Ground-state positivity for a compass model in a field on an open chain of four sites

Each site has a spin ½ with Pauli matrices X, Y, Z, and a string is a product of these. Without a trial state, bound ⟨O⟩ from below in every ground state, for
  (a) H = −X₁X₂ − Z₂Z₃ − X₃X₄ − Y₁ − Y₂ − Y₃ − Y₄
    O = Z₂Z₃
  (b) H = −2Z₁Z₂ − 2X₂X₃ − 2Z₃Z₄ − X₁ − X₂ − X₃ − X₄
    O = X₂X₃

Lower bounds are rounded down. Percentages come from the rounded numbers as printed.

(a) No operator A can lower a ground state's energy E₀, so ⟨A†[H, A]⟩ = ⟨A†(H − E₀)A⟩ ≥ 0. Write Re for the Hermitian part. Squares have nonnegative means in any state. A commutator with H has mean 0 in any eigenstate. Take
  A₁ = 3X₂ + iY₂Z₃ − 2iZ₂
    [H, A₁] = 2X₁Z₂Z₃ + 4X₁Y₂ − 6iY₂Z₃ − 6X₂ − 2Y₂Y₃X₄ + 6iZ₂ + 2Y₂X₃
    Re(A₁†[H, A₁]) = −36 + 10X₁X₂ + 24Z₂Z₃ + 2X₃X₄ + 30Y₂ + 2Y₃ − 4X₂Y₃X₄ + 4X₂X₃
  A₂ = 3X₃ + iZ₂Y₃ − 2iZ₃
    [H, A₂] = −2X₁Y₂Y₃ − 6iZ₂Y₃ − 6X₃ + 2Z₂Z₃X₄ + 4Y₃X₄ + 2X₂Y₃ + 6iZ₃
    Re(A₂†[H, A₂]) = −36 + 2X₁X₂ + 24Z₂Z₃ + 10X₃X₄ + 2Y₂ + 30Y₃ − 4X₁Y₂X₃ + 4X₂X₃
  A₃ = 4 + 4Z₂Z₃ − 2X₃X₄ − 4Y₃ − 3iX₁Y₂Z₃ + 5iX₂Z₃
    A₃†A₃ = 86 + 32Z₂Z₃ − 16X₃X₄ − 32Y₃ − 24X₁X₂ − 40Y₂ + 12X₁Y₂Y₃X₄ − 20X₂Y₃X₄ − 24X₁Y₂X₃ + 40X₂X₃
  i[H, Z₂Y₃X₄]/2 = −X₁Y₂Y₃X₄ − X₃X₄ + Z₂Z₃ + X₂Y₃X₄ − Z₂Y₃Z₄, whose mean is 0
  i[H, X₂Z₃]/2 = Y₂ − X₂Y₃X₄ − Z₂Z₃ + X₂X₃, whose mean is 0
  i[H, Z₂X₃]/2 = −X₁Y₂X₃ + Y₃ + X₂X₃ − Z₂Z₃, whose mean is 0
Let W = 2Re(A₁†[H, A₁]) + 2Re(A₂†[H, A₂]) + A₃†A₃ + 8(i[H, Z₂Y₃X₄]/2) − 24(i[H, X₂Z₃]/2) − 32(i[H, Z₂X₃]/2), and compare it with O term by term:
operator | coefficient in W | in 192·O
Z₂Z₃ | 2·24 + 2·24 + 32 + 8 − 24·(−1) − 32·(−1) = 192 | 192
X₁X₂ | 2·10 + 2·2 − 24 = 0 | 0
X₃X₄ | 2·2 + 2·10 − 16 + 8·(−1) = 0 | 0
Y₂ | 2·30 + 2·2 − 40 − 24 = 0 | 0
Y₃ | 2·2 + 2·30 − 32 − 32 = 0 | 0
X₂Y₃X₄ | 2·(−4) − 20 + 8 − 24·(−1) = 4 | 0
X₂X₃ | 2·4 + 2·4 + 40 − 24 − 32 = 0 | 0
X₁Y₂X₃ | 2·(−4) − 24 − 32·(−1) = 0 | 0
X₁Y₂Y₃X₄ | 12 + 8·(−1) = 4 | 0
Z₂Y₃Z₄ | 8·(−1) = −8 | 0
1 | 2·(−36) + 2·(−36) + 86 = −58 | 0
So 192·O = W + 58 − 4X₂Y₃X₄ − 4X₁Y₂Y₃X₄ + 8Z₂Y₃Z₄. As ⟨W⟩ ≥ 0 and no string's mean exceeds 1 in size, ⟨O⟩ ≥ (58 − 4 − 4 − 8)/192 = 7/32 ≥ 0.2187.

Numerically (uncertified) the mean is 0.374, of which the bound proves 58%.

(b) Take
  A₁ = Z₁X₂ − 3iY₂Z₃Z₄ + 9Z₂ − 5iY₂X₃
    [H, A₁] = 14iY₂ + 12Z₁X₂Z₃Z₄ + 20Z₁X₂X₃ + 36iY₂X₃ − 20Z₂ − 6Z₂Z₃Z₄ − 14Y₂Y₃Z₄ + 2iY₁X₂ − 10Z₂X₃ + 6Y₂Z₃Y₄
    Re(A₁†[H, A₁]) = −360 + 122Z₁Z₂ − 14Z₃Z₄ + 194X₂ − 182X₃ + 424X₂X₃ − 36Z₁Z₂X₃ + 2X₁ − 18Y₁Y₂ + 18X₄ + 60X₂Z₃Z₄ + 30Y₃Y₄
  A₂ = Z₁Z₂Y₃ + iX₃Z₄ + 3X₂Y₃ + 5iZ₃
    [H, A₂] = −6Y₃ − 10iZ₁Y₂Y₃ − 2iZ₁Z₂Z₃ − 12iZ₃ − 20X₂Y₃ + 12iX₂X₃Z₄ + 2iY₁Z₂Y₃ − 6iX₂Z₃ − 2X₃Y₄ + 4iZ₁Z₂X₃Z₄
    Re(A₂†[H, A₂]) = −120 + 18Z₁Z₂ + 34Z₃Z₄ − 46X₂ + 50X₃ + 136X₂X₃ + 12Z₁Z₂X₃ + 2X₁ + 6Y₁Y₂ + 2X₄ − 20X₂Z₃Z₄ − 10Y₃Y₄
  A₃ = 7Y₂ + 4iZ₂X₃ − 6iZ₁X₂ + 2iZ₂
    A₃†A₃ = 105 − 56X₂X₃ − 84Z₁Z₂ − 28X₂ + 16X₃
Let W = Re(A₁†[H, A₁]) + 3Re(A₂†[H, A₂]) + 2A₃†A₃:
operator | in W | in 720·O
X₂X₃ | 424 + 3·136 + 2·(−56) = 720 | 720
Z₁Z₂ | 122 + 3·18 + 2·(−84) = 8 | 0
Z₃Z₄ | −14 + 3·34 = 88 | 0
X₂ | 194 + 3·(−46) + 2·(−28) = 0 | 0
X₃ | −182 + 3·50 + 2·16 = 0 | 0
Z₁Z₂X₃ | −36 + 3·12 = 0 | 0
X₁ | 2 + 3·2 = 8 | 0
Y₁Y₂ | −18 + 3·6 = 0 | 0
X₄ | 18 + 3·2 = 24 | 0
X₂Z₃Z₄ | 60 + 3·(−20) = 0 | 0
Y₃Y₄ | 30 + 3·(−10) = 0 | 0
1 | −360 + 3·(−120) + 2·105 = −510 | 0
So 720·O = W + 510 − 8Z₁Z₂ − 88Z₃Z₄ − 8X₁ − 24X₄. Thus ⟨O⟩ ≥ (510 − 8 − 88 − 8 − 24)/720 = 191/360 ≥ 0.5305.

Numerically the mean is 0.785, of which the bound proves 68%.